Nucleation of superconductivity in a film in a reversing magnetic field

The linearized Ginzburg–Landau operator H = −∂²/∂x² + (−i∂/∂y − A(x))² + V(x) acts in the continuum strip, with ∂ψ/∂x = 0 at x = 0 and ∂ψ/∂x = −½ψ at x = 5.5. The field B = A′ is 2 for 0 < x < 2, −0.5 for 2 < x < 3.5 and 0 for 3.5 < x < 5.5, and A(0) = 0. V is 0.5 for 2 < x < 3.5 and −0.5 for 3.5 < x < 5.5, and otherwise 0. Enclose E, the bottom of the spectrum.

Bounds are rounded outwards (lower ones down, upper ones up), and the least values of G and the parabolas' minima are rounded down. Gaps come from the printed numbers.

Here A = 2x, −½x + 5 and 3.25 in turn. For ψ = e^(iky)f(x), the potential for f is (A − k)² + V, with lowest level E(k).

From above, take f = −16 + 10x − x² on 2 < x < 5.5, and 0 elsewhere.
x | ∫f² | ∫f′² | ∫Af² | ∫A²f²
2 to 3.5 | 4293/160 | 63/2 | 23733/256 | ≈320.940
3.5 to 5.5 | 5701/40 | 14/3 | 74113/160 | 963469/640
The best k is ⟨A⟩ ≈ 3.28251, with energy 0.2136 + 10.7841 − 10.7749 − 0.1155 (the last from V and the boundary), so E ≤ 0.108.

At k = 3.3, for any continuous F, expanding ∫(f′ + Ff)² ≥ 0 bounds E(k) by the least of G = F′ − F² + (A − 3.3)² + V.
x | F | G | least
0 to 0.5 | −3.04x | 7.85 − 13.2x − 5.2416x² | −0.061
0.5 to 1 | −1.62 + 0.2x | 8.4656 − 12.552x + 3.96x² | −0.127
1 to 1.5 | −2.26 + 0.84x | 6.6224 − 9.4032x + 3.2944x² | −0.088
1.5 to 2 | −2.2 + 0.8x | 6.85 − 9.68x + 3.36x² | −0.110
2 to 2.5 | −0.04 − 0.28x | 3.1084 − 1.7224x + 0.1716x² | −0.126
2.5 to 3 | −0.64 − 0.04x | 2.9404 − 1.7512x + 0.2484x² | −0.078
3 to 3.5 | −0.76 | 2.8124 − 1.7x + 0.25x² | −0.078
3.5 to 4 | −4.12 + 0.96x | −16.5119 + 7.9104x − 0.9216x² | −0.116
4 to 4.5 | −2.2 + 0.48x | −4.8575 + 2.112x − 0.2304x² | −0.096
4.5 to 5 | −1.84 + 0.4x | −3.4831 + 1.472x − 0.16x² | −0.124
5 to 5.5 | −2.84 + 0.6x | −7.9631 + 3.408x − 0.36x² | −0.110
The boundary terms have the right sign, as F(0) = 0 ≥ 0 and F(5.5) = 0.46 ≤ 0.5, so E(3.3) ≥ −0.127, against an uncertified estimate of 0.010.

A ranges from 0 to 4, and beyond those k the potential only rises. In between, E(k) − k² is a minimum of functions linear in k, so it's concave and lies above its chords. Fine step potentials bound E(k) at each node:
k | E(k) ≥ | parabola below E back to the last node (rounded) | its minimum
0 | 1.999 | – | –
2 | 1.471 | k² − 2.2640k + 1.9990 | 0.717 at 1.13
3.2 | 0.015 | k² − 6.4133k + 10.2977 | 0.015 at 3.2
4 | 0.508 | k² − 6.5838k + 10.8430 | 0.006 at 3.29
The weakest stretch, 3.2 to 4, gives E ≥ 0.006.

Finite elements at k = 3.282 give E ≤ 0.009290. Adding nodes where the bound is weakest, with each E(k) bounded to five places:
nodes | weakest k | lower | gap/max abs(B) | seconds
2 | 2.19 | −2.8 | 1.4 | 0.1
4 | 3.29 | 0.0073 | 0.0010 | 0.2
6 | 3.28 | 0.009267 | 1.2e-5 | 0.3
With 6 nodes, the parabolas stay above the unrounded upper bound outside [3.2, 3.4], so any minimizing k lies there.

At k = 3.282, ⟨x⟩ ≈ 4.31, ⟨(A − k)²⟩ ≈ 0.0155 and E″ ≈ 2.0, and the regions hold 0.0102, 0.1370 and 0.8528 of the state (uncertified).